Four particles with a power-law potential: the lowest level of each permutation symmetry

Four particles of equal mass move in the three-dimensional continuum at zero total momentum, with H = Σpᵢ²/2m + Σv(rᵢⱼ) over 6 pairs and v(r) = r⁶. Units are ħ = m = 1. Functions of their positions are sorted by Young diagrams, from the symmetric [4] to the antisymmetric [1,1,1,1]. Bound the bottom E of the spectrum for each diagram. Which orderings follow?

Bounds and ranges are rounded outwards (lower ends down, upper ends up). Gaps come from the printed numbers.

Pairs. At zero total momentum H is the sum over pairs of ap² + v with a = 2/4 (Hall–Post), so an even pair is above that operator's lowest even level, and an odd pair above its lowest odd one. These are at least 2.579 and 5.033. On average, even pairs outnumber odd ones by the diagram's content, Σ(column − row).
Stars. H is also half the sum, over each choice of a central particle, of the others moving independently around it in ap² + v with a = 1/3 (Lévy-Leblond). They must fill its levels as if each column of the diagram were one kind of fermion. Let Fₙ be the sum of the lowest n states; labels such as 1p count the levels within a partial wave. A column of length n then contributes [(4 − n)Fₙ + nFₙ₋₁]/2. The lowest states are at or above 1.903 (1s) and 3.713 (1p ×3).
diagram | content | even, odd pairs | pairs: E ≥
[4] | 6 | 6, 0 | 15.47
[3,1] | 2 | 4, 2 | 20.38
[2,2] | 0 | 3, 3 | 22.83
[2,1,1] | −2 | 2, 4 | 25.29
[1,1,1,1] | −6 | 0, 6 | 30.19
Stars beat pairs for none of these; for [1,1,1,1] they give 2 F₃ ≥ 18.65.

Upper bounds come from one determinant for each column, a product that has exactly that symmetry because the columns fill nested sets of oscillator orbitals, the lowest being exp(−r²/2s), filled in the order x, y, z, xx, xy, xz, yy, …. With Q quanta, their internal kinetic energy is (Q + 4.5)/2s, and their potential energy is a sum of Talmi integrals Iₖ, the means of v in the densities r²ᵏ exp(−r²/2s). As v is convex in r², any tangent α + λr² lies below it, and that solvable problem bounds E from the same side (envelope theory). The gap to the best lower bound is relative to the trial state's kinetic energy.
diagram | Q | ⟨V⟩ | s | E ≤ | envelope: E ≥ | gap
[4] | 0 | 6I₀ | 0.186 | 16.16 | 11.50 | 5.7%
[3,1] | 1 | 4I₀ + 2I₁ | 0.172 | 21.34 | 15.54 | 6.0%
[2,2] | 2 | (11/4)I₀ + (5/2)I₁ + (3/4)I₂ | 0.161 | 26.85 | 19.96 | 20%
[2,1,1] | 2 | 2I₀ + 4I₁ | 0.165 | 26.31 | 19.96 | 5.2%
[1,1,1,1] | 3 | 6I₁ | 0.16 | 31.18 | 24.74 | 4.2%

What follows. The bounds order 9 of the 10 pairs of diagrams, through chains of these steps: [4] is below [3,1]; [3,1] is below [2,2] and [2,1,1]; [2,2] and [2,1,1] are below [1,1,1,1]. The step from [4] to [3,1] costs between 4.2 and 5.9.